Ground-state bootstrap of a chain of quartic oscillators

On the whole of ℝ³, with ħ = 1, H = ½(p_x² + p_y² + p_z²) + V and
  V = (x² + y² + z²) + 0.5(x⁴ + y⁴ + z⁴) + 0.25(x − y)² + 3y²z².
Bound the ground energy E₀ on both sides.

Bounds, including derived ones, are rounded outwards (lower ones down, upper ones up). Widths, growth factors and percentages come from the printed numbers, and keep two significant digits.

Expanded, V = 0.5x⁴ + 0.5y⁴ + 3y²z² + 0.5z⁴ + 1.25x² − 0.5xy + 1.25y² + z². The ground state is invariant under z → −z and (x, y) → (−x, −y). The partial derivatives of V are
  V_x = 2x³ + 2.5x − 0.5y
  V_y = 2y³ + 6yz² − 0.5x + 2.5y
  V_z = 6y²z + 2z³ + 2z
Stationarity, ⟨[H, O]⟩ = 0, gives
  O = xp_x: ⟨p_x²⟩ = 2⟨x⁴⟩ + 2.5⟨x²⟩ − 0.5⟨xy⟩
  O = yp_y: ⟨p_y²⟩ = 2⟨y⁴⟩ + 6⟨y²z²⟩ − 0.5⟨xy⟩ + 2.5⟨y²⟩
  O = zp_z: ⟨p_z²⟩ = 6⟨y²z²⟩ + 2⟨z⁴⟩ + 2⟨z²⟩
  O = xp_y − yp_x: −2⟨x³y⟩ + 2⟨xy³⟩ + 6⟨xyz²⟩ − 0.5⟨x²⟩ + 0.5⟨y²⟩ = 0
So E₀ = ⟨ε⟩, with ε = 1.5x⁴ + 1.5y⁴ + 9y²z² + 1.5z⁴ + 2.5x² − xy + 2.5y² + 2z².

Every state has ⟨O†O⟩ ≥ 0, and the ground state also has ⟨O†[H, O]⟩ ≥ 0, as O cannot lower its energy. For O = ∂_x + W, with a polynomial W, these are ⟨P⟩ ≥ 0 and ⟨N⟩ ≥ 0, where
  P = xV_x + W² − W_x, N = ½V_xx − 2WV_x + 0.5|∇W|², and likewise in the other variables.

From below:
  O = ∂_x + 1.7x − 0.1y: P₁ = 2x⁴ + 5.39x² − 0.84xy + 0.01y² − 1.7
  O = ∂_y − 0.1x + 1.9y: P₂ = 2y⁴ + 6y²z² + 0.01x² − 0.88xy + 6.11y² − 1.9
  O = ∂_z + 1.8z: P₃ = 6y²z² + 2z⁴ + 5.24z² − 1.8
  ε − 0.5P₁ − 0.5P₂ − 0.5P₃ = 0.5x⁴ + 0.5y⁴ + 3y²z² + 0.5z⁴ − 0.2x² − 0.14xy − 0.56y² − 0.62z² + 2.7
This equals 2.45 + 2.03y²z² + vᵀGv, where the positive pivots of G's Gaussian elimination show that it is a sum of squares:
  v = (z², y², xy, x², 1), G = [0.5, 0.485, 0, 0, −0.31; 0.485, 0.5, 0, −0.111, −0.28; 0, 0, 0.222, 0, −0.07; 0, −0.111, 0, 0.5, −0.1; −0.31, −0.28, −0.07, −0.1, 0.25], pivots ≈ 0.50, 0.030, 0.22, 0.083, 0.015
Hence E₀ ≥ 2.45.

From above:
  O = ∂_x + 2.1x: N₄ = −8.4x⁴ − 7.5x² + 2.1xy + 3.455
  O = ∂_y + 2.6y: N₅ = −10.4y⁴ − 31.2y²z² + 2.6xy − 10y² + 3z² + 4.63
  O = ∂_z + 2.5z: N₆ = −30y²z² − 10z⁴ + 3y² − 7z² + 4.125
  −ε − 0.27N₄ − 0.22N₅ − 0.22N₆ = 0.768x⁴ + 0.788y⁴ + 4.464y²z² + 0.7z⁴ − 0.475x² − 0.139xy − 0.96y² − 1.12z² − 2.85895
This equals −3.41 + 3.1y²z² + vᵀGv:
  v = (z², y², xy, x², 1), G = [0.7, 0.682, 0, 0, −0.56; 0.682, 0.788, 0, −0.22, −0.48; 0, 0, 0.44, 0, −0.0695; 0, −0.22, 0, 0.768, −0.2375; −0.56, −0.48, −0.0695, −0.2375, 0.55105], pivots ≈ 0.70, 0.12, 0.44, 0.38, 0.019
Hence E₀ ≤ 3.41.

Give weight 1 to x, y and z and weight 2 to each momentum. Both conditions, for all O up to a total weight, and stationarity, for products of two such O, form a semidefinite program in the moments. Its least and greatest ⟨H⟩ bound E₀, and its duals are checked exactly. The width between the bounds is relative to the zero-point energy, E₀ − min V ≈ 2.81.

constraints | free moments | lower | upper | width | seconds
⟨V⟩ with position moments only | 13 | 0 | none | — | 0.02
weight 2, without ⟨O†[H, O]⟩ ≥ 0 | 12 | 2.50 | none | — | 0.03
weight 2 (13 operators) | 12 | 2.50 | 3.31 | 0.29 | 0.04
weight 3 (32 operators) | 32 | 2.8087 | 2.831 | 0.0079 | 0.1
weight 4 (71 operators) | 65 | 2.8100439 | 2.81023 | 6.6×10⁻⁵ | 0.7
weight 5 (140 operators) | 129 | 2.81004777 | 2.81004787 | 3.6×10⁻⁸ | 6

Trial states give E₀ ≤ 2.822 (Hartree product) and E₀ ≤ 2.81004778 (24 oscillator states a variable). The bootstrap's upper bound passes the first at weight 4.

With constraints left out at weight 4, each bound's distance from the opposite end of the best interval, [2.81004777, 2.81004778], grows by the factor in brackets:

restriction | lower | upper
⟨O†[H, O]⟩ ≥ 0 only to weight 3, stationarity kept | 2.8087 (×350) | 2.831 (×110)
⟨O†O⟩ only to weight 3 | 2.8087 (×350) | 2.8141 (×22)
no O of weight 4 acts on x | 2.80984 (×54) | 2.8139 (×21)
no O of weight 4 acts on y | 2.80961 (×110) | 2.824 (×77)
no O of weight 4 acts on z | 2.80957 (×120) | 2.824 (×77)

The same constraints bound other means. The further columns are uncertified.

mean of | certified at weight 4 | a loose optimum at weight 2, without ⟨O†[H, O]⟩ ≥ 0 | Hartree product state
x² | [0.25338, 0.25344] | 0.29 | 0.25
y² | [0.22369, 0.22384] | 0.27 | 0.22
z² | [0.23463, 0.23479] | 0.28 | 0.23
xy | [0.01339, 0.01343] | 0.021 | 0 within 10⁻⁴
y²z² | [0.04746, 0.04759] | 0 within 10⁻⁴ | 0.051
x²z² | [0.05941, 0.05951] | 0.082 | 0.059
x⁴ | [0.18344, 0.18355] | 0.083 | 0.18
p_x² | [0.99377, 0.99385] | 0.87 | 0.99

The variance of z is at least 0.234, so the dipole sum rule makes its polarizability at least 4 × 0.234² ≥ 0.219. A Gaussian with variances 0.25, 0.22 and 0.23 gives E₀ ≤ 2.8267, above the best upper bound by 0.59% of the zero-point energy. The harmonic approximation min V + ½Σω, with min V ≈ 0 and ω ≈ 1.41, 1.41, 1.73, gives 2.275, which is provably too low.